Magnetization steps of spins 1/2 on a ring of 18

All 18 sites have spin s = 1/2. H = Σ J Sᵢ·Sⱼ over 18 bonds:
J = 1 on the path 1–2–…–18, 1–18
Bound the lowest energy E(S) of each total spin. With M the total Sᶻ, which M are provably the ground state's in H − hM?

Bounds on E(S) are rounded outwards (lower ones down, upper ones up). Gaps, steps and percentages come from the printed numbers.

The polarized state has E(9) = 18×0.25 = 4.5. A magnon Σ uᵢS⁻ᵢ lowers this by ε if εuᵢ = Σⱼ J sⱼ(uᵢ − uⱼ). Here Σⱼ J sⱼ is 1 on every site, which leads to ε(ε − 1/2)²(ε − 3/2)²(ε − 2)(ε³ − 3ε² + (9/4)ε − 1/8)²(ε³ − 3ε² + (9/4)ε − 3/8)² = 0. The largest ε is 2. Magnons are bosons whose hard cores and SᶻSᶻ repulsion (J > 0) only raise the energy, so E(9 − k) ≥ 4.5 − 2k, and ε is the saturation field. A mode with this ε has u = 1 on {1,3,5,7,9,11,13,15,17} and −1 on {2,4,6,8,10,12,14,16,18}.

For S = 3, split H − 2M into solvable pieces and their symmetry images, whose minima add up to a lower bound. S(A) sums the spins on the sites A, and a ⊗ b → c gives the sizes of two spins and of their sum. M′ is a piece's own M:
  S₁·S₂ − M′ is least at 1/2 ⊗ 1/2 → 0: −0.75 − 1×0 = −0.75 [18 images]
The pieces' fields total 2×1 = 2 on every site. The sum is −18×0.75 = −13.5, so at M = S, E(S) ≥ −13.5 + 2S.

A moment bound minimizes ⟨H⟩ requiring only ⟨O†O⟩ ≥ 0 for spin polynomials O of a given degree (at degree 3, scalars and vectors on connected sites), and that S² acts as S(S+1) in the moments used. From degree 2 it also uses two facts about a sector's lowest state: ⟨[H, Sᵢ·Sⱼ×Sₖ]⟩ = 0, and ⟨[O, [H, O]]⟩ ≥ 0 for O = Σ c Sᵢ·Sⱼ. At S = 3 the sizes are 9 (<0.1 s), 317 (0.8 s) and 391 (1 s) moments. Certified bounds on E(S), with the pieces retuned for each S:
S | multiplets | magnons ≥ | pieces ≥ | degree 1 ≥ | degree 2 ≥ | degree 3 ≥ | trial ≤
8 | 17 | 2.500 | 2.500 | −5.501 | 2.499 | 2.499 | 2.500
7 | 135 | 0.500 | 0.500 | −7.278 | 0.341 | 0.473 | 0.535
6 | 663 | −1.500 | −1.500 | −8.834 | −1.599 | −1.457 | −1.356
5 | 2244 | −3.500 | −3.500 | −10.167 | −3.398 | −3.259 | −3.123
4 | 5508 | −5.500 | −5.500 | −11.278 | −5.009 | −4.857 | −4.712
3 | 9996 | −7.500 | −7.500 | −12.167 | −6.355 | −6.193 | −6.061
2 | 13,260 | −9.500 | −9.000 | −12.834 | −7.312 | −7.203 | −7.106
1 | 11,934 | −11.500 | −9.000 | −13.278 | −7.860 | −7.816 | −7.781
0 | 4862 | −13.500 | −9.000 | −13.501 | −8.029 | −8.024 | −8.022

Relative to the spectrum's width, about 4.5 + 8.022 = 12.522, the worst gaps to the trial energies are 44% for magnons (at S = 0), 15% for pieces (at S = 2), 64% for degree 1 (at S = 8), 2.4% for degree 2 (at S = 4) and 1.2% for degree 3 (at S = 4).

M = S is lowest wherever its trial energy − hS is below the lower bound − hS′ of every other spin S′. That proves these steps below saturation:
  M = 0 between h = 0 and −7.816 + 8.022 = 0.206
  M = 1 between h = −7.781 + 8.024 = 0.243 and −7.203 + 7.781 = 0.578
  M = 2 between h = −7.106 + 7.816 = 0.71 and −6.193 + 7.106 = 0.913
  M = 3 between h = −6.061 + 7.203 = 1.142 and −4.857 + 6.061 = 1.204
The widest of these, at 1/9 of the full M, spans 17% of the saturation field. The table leaves M = 4, 5, 6, 7 and 8 undecided. The graph is bipartite, so Lieb–Mattis gives S = 0 at h = 0 without any numerics.